Free energy of the spin-½ Heisenberg antiferromagnet on the deltoidal trihexagonal lattice with two types of bond at T = 10

The infinite deltoidal trihexagonal lattice has sites A to F in each cell (x,y). With a bare letter meaning cell 0, the bonds of type 1 are the translates of A–B, A–C, A–F(0,−1), B–D(−1,0), C–D and D–F; those of type 2 are the translates of B–E, B–E(0,−1), C–E, C–E(1,−1), E–F and E–F(−1,0). Each site has Pauli matrices σ = (X, Y, Z), and H is the sum of σᵢ·σⱼ over bonds of type 1 and 2 σᵢ·σⱼ over bonds of type 2. Bound f = −T ln tr e^(−H/T) per site.

Bounds are rounded outwards (lower ones down, upper ones up). Gaps and their scale Δ come from the printed numbers, and Δ is rounded up.

Cover the lattice with copies of a tile of N sites. The product of their Gibbs states gives Nf ≤ −T ln tr e^(−H_tile/T) + ⟨cut bonds⟩ (Gibbs–Bogoliubov). For a lower bound, put bonds related by H's symmetries in one class, and divide each coupling in the tile by the share of its class that the tiles keep. H is then the mean of that tiling's symmetric images, and as f is concave in H, Nf is at least the scaled tile's free energy.

The tile 1 = A, 2 = B, 3 = C, 4 = D, 5 = E, 6 = F has these levels.
total spin 0: −8 − 2√22, −4 − 2√2, −6, −4 + 2√2, −8 + 2√22
total spin 1: −13.829, −10.595, −7.098, −6.247, −1.348, 0.566, 0.715, 2.978, 4.858
total spin 2: −1 − √37, 2, 5 − √5, −1 + √37, 5 + √5
total spin 3: 10
With them unrounded, the trace is e^(1.74) + 3e^(1.38) + 3e^(1.06) + 3e^(0.71) + 5e^(0.71) + … ≈ 82.98, and the cut bonds average zero, so f ≤ −7.3643. Scaling 1–2, 1–3, 3–4, 4–6 by 3/2 and 2–5, 3–5, 5–6 by 2 makes the trace e^(3.10) + 3e^(2.56) + 3e^(2.07) + 5e^(1.54) + 3e^(1.31) + … ≈ 159.55, so f ≥ −8.4540.

These are the bounds from the tiles found to keep the most squared coupling, with times that leave out that search.
N | bonds kept | f ≥ | f ≤ | time
6 | 7 of 12 | −8.4540 | −7.3643 | 0.02 s
12 | 16 of 24 | −8.2261 | −7.4272 | 3 s

Now order the sites by y, then x, then letter. Give each a shield, a few earlier sites, and let h be its bonds to earlier sites. By strong subadditivity, f is at least the mean over sites of ⟨h⟩ − T[S(site and shield) − S(shield)]. Each term alone is at least −T ln λmax(R), where R is e^(−h/T) traced over the site.
A has the earlier neighbour F(0,−1), and R = 2.032. Its shield then grows by E(1,−1), E(0,−1), D(−1,0), F(−1,0).
B has the earlier neighbours A, D(−1,0), E(0,−1), and R has eigenvalues 2.046 (×2), 2.139 (×2), 2.319 (×4). Its shield then grows by F(−1,0), E(1,−1).
C has the earlier neighbours A, E(1,−1), and R has eigenvalues 2.037, 2.218 (×3). Its shield then grows by F(−1,0), B, E(2,−1).
D has the earlier neighbour C, and R = 2.032. Its shield then grows by E(1,−1), F(−1,0), B, E(2,−1).
E has the earlier neighbours C, B, F(−1,0), and R has eigenvalues 2.139 (×4), 2.725 (×4). Its shield then grows by D, E(−1,0).
F has the earlier neighbours E, D, and R has eigenvalues 2.037, 2.218 (×3). Its shield then grows by E(2,−1), E(1,−1), F(1,−1).
So −(5/3) ln(2.032 × 2.319 × 2.218 × 2.032 × 2.725 × 2.218) gives f ≥ −8.10. The Markov entropy decomposition instead minimizes that mean over density matrices that agree wherever their images under H's symmetries overlap, with shields grown to k sites. Its gap to the best tiling's f ≤ −7.4272 is given relative to Δ = 0.824, the most that the best lower bound lets f lie below −T ln 2.
k | unknown averages | f ≥ | gap/Δ | time
1 | 12 | −8.0208 | 72% | 0.4 s
2 | 12 | −7.9394 | 62% | 0.4 s
3 | 33 | −7.8641 | 53% | 0.6 s
4 | 114 | −7.7603 | 40% | 1 s
5 | 468 | −7.7553 | 40% | 6 s

These are some uncertified averages in the density matrices that attain those bounds.
average | k = 1 | k = 2 | k = 5
⟨XX⟩ on A, B | −0.173 | −0.125 | −0.113
⟨XX⟩ on B, E | −0.282 | −0.283 | −0.226
⟨ZZ⟩ on A, E(1,−1) | 0.291 | 0.067 | 0.040
⟨ZZ⟩ on A, D(−1,0) | 0.333 | 0.333 | 0.013
⟨ZZ⟩ on C, B | 0.333 | 0.333 | 0.052
⟨ZZ⟩ on C, F(−1,0) | 0.333 | 0.333 | 0.044

With translations as the only lattice symmetry, k = 4 gives −7.7729. For comparison, the high-temperature series −T ln 2 − (15/2)T⁻¹ − 9T⁻² + (199/4)T⁻³ is no bound. It is set beside the bounds on f here.
T | k = 4 ≥ | tiles ≤ | series
40 | −27.920 | −27.844 | −27.918
20 | −14.260 | −14.105 | −14.254
10 | −7.761 | −7.427 | −7.722
5 | −5.176 | −4.432 | −4.928
5/2 | −4.623 | −3.350 | −2.989